A strict-correlation bound on the ground state of two electrons hopping on 6 sites of a triangular lattice

A finite lattice model has two spin-polarized electrons, at most one per site. Along two unit vectors at 60°, the sites are A (3,0), B (4,0), C (2,1), D (2,2), E (1,3), F (0,4):

    A B
   C
    D
   E
  F

The gate-screened pair energy 120(1/r − 1/√(r² + 4)) is rounded to w = 66, 24, 18, 9, 7, 4, 3 at squared distances r² = 1, 3, 4, 7, 9, 13, 16. With n_i counting the particles on site i, the Hamiltonian is Ĥ = T + W, where W is the total repulsion and T hops with amplitude −t = −30 along the bonds AB, AC, CD, DE, EF. E₀ is its lowest eigenvalue.

Bounds are rounded outwards (lower ones down, upper ones up). Gaps come from the printed numbers.

The pair energies are
   B  C  D  E  F
A 66 66 24  9  4
B    24 18  7  3
C       66 24  9
D          66 18
E             66

Upper bounds. Without hopping, the best configuration (list of occupied sites) is BF, with repulsion 3, so E₀ ≤ 3. A trial vector from diagonalizing 15 states gives E₀ ≤ −75.52, with ⟨n⟩ = A 0.48, B 0.30, C 0.21, D 0.18, E 0.47, F 0.36. Gaps are relative to the 78.52 that hopping gains.

Lower bounds. For any potential u, Ĥ = (T + Σ u_i n_i) + (W − Σ u_i n_i). The first part describes free fermions, and is at least the sum of its lowest filled levels, which are rounded down here. The second is classical, and is at least its minimum over the 15 configurations.
1. Take u = 0. The filled levels sum to −54.06 − 37.41 = −91.47. The classical minimum is 3, at BF. So E₀ ≥ −88.47 (gap 16%).
2. Take the mean field of the trial occupations, Σ_{j≠i} w_ij ⟨n_j⟩, rounded and shifted: u = (5, 5, 26, 29, 8, 0). The filled levels sum to −39.44 − 30.85 = −70.29. The classical minimum is 9 − 26 = −17, at CF. So E₀ ≥ −87.29 (gap 15%).
3. Maximize over u, which is Kohn–Sham theory with the strictly correlated functional, and round: u = (3, 1, 8, 16, 5, 0). The filled levels sum to −46.77 − 33.90 = −80.67. The classical minimum is 9 − 8 = 1, at AE (tied with AF, BD, BE and CF). So E₀ ≥ −79.67 (gap 5.3%).

Before u is rounded, mixtures of the free ground states and of the classical minima share one density, A 0.46, B 0.26, C 0.28, D 0.24, E 0.46, F 0.30 (uncertified). The determinant of the filled levels is itself a trial state, with energy at most −73.6. The gap of 4.15 has two sources: the trial vector lies 1.25 above step 3's sum of levels and 2.90 above its classical minimum. Eight of the vector's likeliest configurations are
configuration | repulsion W | Σu | W − Σu above its minimum | probability
AE | 9 | 8 | 0 | 0.232
AF | 4 | 3 | 0 | 0.165
BE | 7 | 6 | 0 | 0.138
CE | 24 | 13 | 10 | 0.090
CF | 9 | 8 | 0 | 0.089
BF | 3 | 1 | 1 | 0.088
AD | 24 | 19 | 4 | 0.078
BD | 18 | 17 | 0 | 0.059

Changing the hopping, with u optimized anew and each gap relative to that hopping's gain:
t | E₀ ≥, with u = 0 | E₀ ≥, best u | E₀ ≤ | gap
1 | −0.1 | 2.0983 | 2.1142 | 1.8%
5 | −12.3 | −6.64 | −6.07 | 6.3%
15 | −42.8 | −34.71 | −32.39 | 6.6%
30 | −88.5 | −79.67 | −75.52 | 5.3%
50 | −149.5 | −140.26 | −134.96 | 3.8%
100 | −301.9 | −291.95 | −285.96 | 2.1%